Particular solutions in a convex triangle

The vertices are A(0, 0), B(2, 1) and C(0, 2), anticlockwise. Enclose the lowest eigenvalues of the continuum −∇² with hard walls.

Bounds are rounded outwards (lower ones down, upper ones up), and the relative error ε is rounded up.

In polar coordinates about a corner, with θ = 0 on the next side and continuous across the polygon, write [ν] = J_ν(3.38r) sin νθ. If ν is a multiple of 180°/angle, this vanishes on both adjacent sides. The sum u of the terms below solves −∇²u = 3.38²u exactly, and is fitted to be small on the walls. Every fit starts from an accurate finite-element estimate of the level.

corner | angle | terms | r, θ at (0.6, 1) | value there
A | 63.43° | 2.15[2.838] + 0.18[5.675] + 1.65[8.513] | 1.166, 32.5° | 0.9432
B | 53.13° | 0.08[3.388] | 1.400, 26.6° | 0.0335
C | 63.43° | 0.05[2.838] − 0.01[5.675] | 1.166, 31.0° | 0.0220

side | u at its midpoint, corner by corner | proved bound on its size along the side
AB | 0.0019 | 0.0037
BC | 0.0071 | 0.018
CA | 0.0021 | 0.0030

On the disc of radius 0.6 about (0.6, 1), the angular mean of u is 0.999 J₀(3.38r), whose square integrates to 0.999²π×0.6²(J₀² + J₁²), with J₀ = 0.208 and J₁ = 0.575 at the rim. So ‖u‖ ≥ 0.649. Then ε = (wall maximum)√area/‖u‖ ≤ 0.018√2/0.649 ≤ 0.040, and Moler–Payne puts a level between 3.38²/(1 ± ε), in [10.98, 11.91]. It is λ₁, since finite elements prove λ₂ ≥ 25.4. Longer sums, with the wavenumber refitted, give:

terms | relative error ε | lower | upper | time
8 | 0.017 | 11.25 | 11.65 | 40 ms
16 | 0.00053 | 11.450 | 11.463 | 60 ms
24 | 0.00011 | 11.4555 | 11.4581 | 80 ms
32 | 4.4×10⁻⁵ | 11.4563 | 11.4574 | 0.1 s
40 | 1.9×10⁻⁵ | 11.45660 | 11.45704 | 0.1 s
48 | 9.6×10⁻⁶ | 11.45671 | 11.45694 | 0.2 s

With one corner left out and all 24 terms placed at the others, ε is 3.8×10⁻⁵ without A (ν = 2.838), 3.8×10⁻⁵ without B (ν = 3.388) and 3.8×10⁻⁵ without C (ν = 2.838).

Higher levels are enclosed in the same way, and numbered by finite-element bounds on their neighbours.

level | the one before ≤ | the next ≥ | ε, 48 terms | enclosure
2 | 11.5 | 27.4 | 2.5×10⁻⁵ | 25.6943 to 25.6956
3 | 25.7 | 43.6 | 5.2×10⁻⁵ | 27.7576 to 27.7606
4 | 27.8 | 49.0 | 8.1×10⁻⁵ | 44.3343 to 44.3416